The minimal polynomial of seven Pauli strings on two qubits

Each site has a spin ½ with Pauli matrices X, Y, Z, and a string is a product of these. Without writing a matrix, find the lowest eigenvalue E₀ of
  (a) H = Z₁ + 2Z₁X₂ + 3X₁Z₂ + Z₁Z₂ − X₁Y₂ − 2Z₁Y₂ − Y₁Y₂
  (b) H = Z₁ − 2Z₁X₂ + 2X₁Z₂ − Z₁Z₂ − 2X₁Y₂ − 2Z₁Y₂ − 3Y₁Y₂
  (c) H = −2Z₁ + Z₁X₂ + 3X₁Z₂ − 2Z₁Z₂ − 3X₁Y₂ − 4Z₁Y₂ − 2Y₁Y₂

Bounds are rounded outwards (lower ones down, upper ones up). Percentages come from the rounded numbers as printed, and are rounded up.

(a) In H², only commuting pairs leave cross terms:
  2(Z₁)(2Z₁X₂) = 4X₂
  2(Z₁)(Z₁Z₂) = 2Z₂
  2(Z₁)(−2Z₁Y₂) = −4Y₂
  2(2Z₁X₂)(3X₁Z₂) = 12Y₁Y₂
  2(2Z₁X₂)(−X₁Y₂) = 4Y₁Z₂
  2(2Z₁X₂)(−Y₁Y₂) = −4X₁Z₂
  2(3X₁Z₂)(−2Z₁Y₂) = 12Y₁X₂
  2(3X₁Z₂)(−Y₁Y₂) = −6Z₁X₂
  2(Z₁Z₂)(−X₁Y₂) = −2Y₁X₂
  2(Z₁Z₂)(−Y₁Y₂) = 2X₁X₂
Multiplying on,
  H² = 21 + 4X₂ + 4Y₁Z₂ + 2Z₂ + 12Y₁Y₂ − 4Y₂ − 4X₁Z₂ + 10Y₁X₂ − 6Z₁X₂ + 2X₁X₂
  H³ = −36 + 39Z₁ + 90Z₁X₂ + 113X₁Z₂ + 15Z₁Z₂ − 19X₁Y₂ − 76Z₁Y₂ − 49Y₁Y₂ − 10Y₁Z₂ + 10X₁ − 20X₁X₂ − 6X₂ − 8Y₁X₂ + 4Y₁
  H⁴ = 793 + 168X₂ + 168Y₁Z₂ + 84Z₂ + 552Y₁Y₂ − 168Y₂ + 48X₁Y₂ − 312X₁Z₂ + 420Y₁X₂ − 348Z₁X₂ + 84X₁X₂ − 48Z₁ + 96Z₁Y₂ − 48Z₁Z₂

Try H⁴ = a + bH + cH² + dH³. Four of the coefficients require
  Z₂: 2c = 84
  X₁: 10d = 0
  Z₁: b + 39d = −48
  constant: a + 21c − 36d = 793
The only solution is a = −89, b = −48, c = 42, d = 0, and it fits every string. No lower degree works, so the eigenvalues are exactly the roots of x⁴ − 42x² + 48x + 89 = (x + 1)(x³ − x² − 41x + 89). At x = −6.87 − u, x³ − x² − 41x + 89 is −(u³ + 21.61u² + 114.3307u + 0.769…), which has no zero for u ≥ 0, and at x = −6.86 it has the other sign, about 0.37. The factor x + 1 vanishes at −1. So the lowest root lies between −6.87 and −6.86.

For comparison, take the state (unnormalized, with Z = 1 on ↑):
  (4 + i)|↑↑⟩ + (−4 + i)|↑↓⟩ − 6|↓↑⟩ + (−4 + 3i)|↓↓⟩ on sites 1 and 2, with ⟨Z₁⟩ = −27/95, ⟨X₁Y₂⟩ = 4/19, ⟨X₁Z₂⟩ = −86/95, ⟨Y₁Y₂⟩ = 74/95, ⟨Z₁X₂⟩ = −78/95, ⟨Z₁Y₂⟩ = 52/95, ⟨Z₁Z₂⟩ = −11/95
This gives ⟨H⟩ = −27/95 + 2·(−78/95) + 3·(−86/95) − 11/95 − 4/19 − 2·(52/95) − 74/95 = −130/19 ≤ −6.8421. So −6.87 ≤ E₀ ≤ −6.86, and that state misses at most 0.41% of E₀.

(b) The cross terms are
  2(Z₁)(−2Z₁X₂) = −4X₂
  2(Z₁)(−Z₁Z₂) = −2Z₂
  2(Z₁)(−2Z₁Y₂) = −4Y₂
  2(−2Z₁X₂)(2X₁Z₂) = −8Y₁Y₂
  2(−2Z₁X₂)(−2X₁Y₂) = −8Y₁Z₂
  2(−2Z₁X₂)(−3Y₁Y₂) = 12X₁Z₂
  2(2X₁Z₂)(−2Z₁Y₂) = 8Y₁X₂
  2(2X₁Z₂)(−3Y₁Y₂) = −12Z₁X₂
  2(−Z₁Z₂)(−2X₁Y₂) = 4Y₁X₂
  2(−Z₁Z₂)(−3Y₁Y₂) = −6X₁X₂
Multiplying on,
  H² = 27 − 4X₂ − 8Y₁Z₂ − 2Z₂ − 8Y₁Y₂ − 4Y₂ + 12X₁Z₂ + 12Y₁X₂ − 12Z₁X₂ − 6X₁X₂
  H³ = 72 + 45Z₁ − 126Z₁X₂ + 130X₁Z₂ − 71Z₁Z₂ − 82X₁Y₂ − 82Z₁Y₂ − 135Y₁Y₂ − 12Y₁Z₂ + 4X₁ + 8X₁X₂ − 12X₂ + 24Y₁X₂ + 12Y₁
  H⁴ = 1361 − 216X₂ − 432Y₁Z₂ − 108Z₂ − 720Y₁Y₂ − 216Y₂ − 192X₁Y₂ + 840X₁Z₂ + 648Y₁X₂ − 840Z₁X₂ − 324X₁X₂ + 96Z₁ − 192Z₁Y₂ − 96Z₁Z₂

Try H⁴ = a + bH + cH² + dH³. Four of the coefficients require
  Z₂: −2c = −108
  X₁: 4d = 0
  Z₁: b + 45d = 96
  constant: a + 27c + 72d = 1361
The only solution is a = −97, b = 96, c = 54, d = 0, which fits every string and gives x⁴ − 54x² − 96x + 97. At x = −5.92 − u, it is u⁴ + 23.68u³ + 156.2784u² + 286.53…u + 1.06…, and at x = −5.91 it is about −1.79. So the lowest root lies between −5.92 and −5.91.

For comparison, take the state:
  (3 + 4i)|↑↑⟩ + (−1 + i)|↑↓⟩ + (1 − 3i)|↓↑⟩ − 7|↓↓⟩ on sites 1 and 2, with ⟨Z₁⟩ = ⟨X₁Z₂⟩ = −16/43, ⟨X₁Y₂⟩ = 26/43, ⟨Y₁Y₂⟩ = 17/43, ⟨Z₁X₂⟩ = 8/43, ⟨Z₁Y₂⟩ = 28/43, ⟨Z₁Z₂⟩ = 31/43
This gives ⟨H⟩ = −16/43 − 2·(8/43) + 2·(−16/43) − 31/43 − 2·(26/43) − 2·(28/43) − 3·(17/43) = −254/43 ≤ −5.9069. So −5.92 ≤ E₀ ≤ −5.91, and that state misses at most 0.23% of E₀.

(c) The cross terms are
  2(−2Z₁)(Z₁X₂) = −4X₂
  2(−2Z₁)(−2Z₁Z₂) = 8Z₂
  2(−2Z₁)(−4Z₁Y₂) = 16Y₂
  2(Z₁X₂)(3X₁Z₂) = 6Y₁Y₂
  2(Z₁X₂)(−3X₁Y₂) = 6Y₁Z₂
  2(Z₁X₂)(−2Y₁Y₂) = −4X₁Z₂
  2(3X₁Z₂)(−4Z₁Y₂) = 24Y₁X₂
  2(3X₁Z₂)(−2Y₁Y₂) = −12Z₁X₂
  2(−2Z₁Z₂)(−3X₁Y₂) = 12Y₁X₂
  2(−2Z₁Z₂)(−2Y₁Y₂) = −8X₁X₂
Multiplying on,
  H² = 47 − 4X₂ + 6Y₁Z₂ + 8Z₂ + 6Y₁Y₂ + 16Y₂ − 4X₁Z₂ + 36Y₁X₂ − 12Z₁X₂ − 8X₁X₂
  H³ = −36 − 178Z₁ + 99Z₁X₂ + 315X₁Z₂ − 234Z₁Z₂ − 219X₁Y₂ − 328Z₁Y₂ − 150Y₁Y₂ − 4Y₁Z₂ − 24X₁ − 12X₁X₂ + 24X₂ − 16Y₁X₂ − 32Y₁
  H⁴ = 4137 − 376X₂ + 564Y₁Z₂ + 752Z₂ + 660Y₁Y₂ + 1504Y₂ + 144X₁Y₂ − 520X₁Z₂ + 3384Y₁X₂ − 1176Z₁X₂ − 752X₁X₂ + 96Z₁ + 192Z₁Y₂ + 96Z₁Z₂

Try H⁴ = a + bH + cH² + dH³. Four of the coefficients require
  Z₂: 8c = 752
  X₁: −24d = 0
  Z₁: −2b − 178d = 96
  constant: a + 47c − 36d = 4137
The only solution is a = −281, b = −48, c = 94, d = 0, which fits every string and gives x⁴ − 94x² + 48x + 281. At x = −9.8 − u, it is u⁴ + 39.2u³ + 482.24u² + 1874.368u + 6.5216, and at x = −9.79 it is about −12.17. So the lowest root lies between −9.8 and −9.79.

For comparison, take the state:
  7|↑↑⟩ + (−2 + 4i)|↑↓⟩ + (−2 + i)|↓↑⟩ + (−2 + 4i)|↓↓⟩ on sites 1 and 2, with ⟨Z₁⟩ = ⟨X₁Y₂⟩ = ⟨Y₁Y₂⟩ = ⟨Z₁Z₂⟩ = 22/47, ⟨X₁Z₂⟩ = −34/47, ⟨Z₁X₂⟩ = −22/47, ⟨Z₁Y₂⟩ = 34/47
This gives ⟨H⟩ = −2·(22/47) − 22/47 + 3·(−34/47) − 2·(22/47) − 3·(22/47) − 4·(34/47) − 2·(22/47) = −458/47 ≤ −9.7446. So −9.8 ≤ E₀ ≤ −9.79, and that state misses at most 0.57% of E₀.